5 particles with the Coulomb repulsion 1/r in a periodic 3D cell

5 identical classical particles lie in a periodic cell of volume 5, which is a cube. They and their images interact by v(r) = 1/r, in a uniform neutralizing background. Enclose e₀, the least value of the energy per particle e.

Bounds, including those on the frustration, are rounded outwards (lower ones down, upper ones up). Gaps come from the printed bounds.

The edges are 1.71, 1.71, 1.71, and the wave exp(2πik·x) with indices (n₁ n₂ n₃) has k² = q/2.924, where q = n₁² + n₂² + n₃². Take Ewald's split v = s + w with s = erfc(√π r)/r, and let a hat denote the Fourier transform. Then e = b + ½ Σ s(r) + ½ Σ m ŵ(k). The first sum is over a particle's partners and images, averaged over particles, and the second over k ≠ 0, with m = |Σ exp(2πik·x)|²/25. The constant is b = [−ŝ(0) − w(0)]/2 = −1.5. Both sums are nonnegative, and a particle's own images give 3.19×10⁻⁵, so e₀ ≥ −1.5000.

A Bravais lattice fits if its reciprocal basis has integer indices with determinant ±5. The best found are:
basis | q | first three r (partners) | ½ Σ s | ½ Σ m ŵ | e, at most
(1 0 1) (1 −1 −1) (1 2 0) | 2, 3, 5 | 0.838 (2), 1.026 (2), 1.134 (2) | 0.0589 | 0.0706 | −1.3705
(1 0 1) (0 1 1) (1 2 −2) | 2, 2, 9 | 0.592 (2), 1.185 (2), 1.41 (6) | 0.23639 | 0.16364 | −1.099
(1 0 0) (0 1 2) (0 2 −1) | 1, 5, 5 | 0.765 (4), 1.081 (4), 1.529 (4) | 0.157 | 0.324 | −1.019
(1 0 0) (0 1 1) (0 3 −2) | 1, 2, 13 | 0.484 (2), 0.967 (2), 1.233 (4) | 0.486 | 0.401 | −0.613
The best of 304 numerical descents is lower by 0.0313. Its fractional coordinates are about (0 0 0), (0.24 0.76 0.48), (0.33 0.43 0.9), (0.67 0.1 0.57), (0.76 0.52 0.24). A particle's nearest partners average 2.4 at 0.94, 1.6 at 0.98–1.00, 1.2 at 1.07, 2.4 at 1.14 and 2.4 at 1.36, and its verified energy gives e₀ ≤ −1.4018.

Following Delsarte and Yudin, move a function g(x) = Σ g_k cos(2πk·x)/5 from the first sum to the second. Both stay nonnegative if g lies below s summed over images and g_k ≥ −ŵ(k), and the bound rises by [g₀ − g(0)]/2. Linear programs find g, and Taylor bounds on boxes prove the inequality. Gaps are relative to the 0.0982 between b and the upper bound. Unused waves have g_k = 0, so their ½ Σ m ŵ is dropped, which is listed for the best trial on the same scale. The relaxed (dual) optimum can give an unused wave an impossible m ≤ −0.002, and the first with k² < 5.5 is named.
q up to | waves | lower bound | gap | dropped | violated | seconds
1 | 6 | −1.4728 | 72% | 55% | m(1 1 0) = −0.067 | 0.2
2 | 18 | −1.4682 | 68% | 24% | – | 0.1
3 | 26 | −1.4385 | 37% | 5.2% | – | 0.09
6 | 80 | −1.4316 | 30% | under 0.1% | m(2 2 1) = −0.012 | 0.1
10 | 146 | −1.4316 | 30% | under 0.1% | – | 0.1
14 | 250 | −1.4316 | 30% | under 0.1% | – | 0.1
So −1.4316 ≤ e₀ ≤ −1.4018.

Some waves of the best certificate, with m averaged over those related by symmetry (uncertified; 0 means zero within the solvers' tolerance):
indices | number | q | k | ŵ | ŵ + g_k | m, relaxed | m, trial
(1 0 0) | 6 | 1 | 0.585 | 0.318 | 0.327 | 0 | 0.00090
(1 1 0) | 12 | 2 | 0.827 | 0.0543 | 0.0388 | 0 | 0.096
(1 1 1) | 8 | 3 | 1.013 | 0.0124 | 0 | 0.60 | 0.37
(2 0 0) | 6 | 4 | 1.170 | 0.00316 | 0 | 0.51 | 0.16
(2 1 0) | 24 | 5 | 1.308 | 0.000865 | 0 | 0.14 | 0.28
(2 1 1) | 24 | 6 | 1.432 | 0.000246 | 0 | 0.22 | 0.25
(2 2 0) | 12 | 8 | 1.654 | 2.15×10⁻⁵ | 0 | 0.29 | 0.11
(2 2 1) | 24 | 9 | 1.754 | 6.53×10⁻⁶ | 2.4×10⁻⁵ | 0 | 0.068
(3 0 0) | 6 | 9 | 1.754 | 6.53×10⁻⁶ | 0 | 0.25 | 0.26
Over all waves, and from unrounded values, the trial's ½ Σ (ŵ + g_k) m is 78% of the gap, with 75% from (1 1 0), and its pairs' s − g is the rest.

The infinite bcc crystal has e = −1.4442. This cell provably frustrates it, by between 0.012 and 0.043 per particle.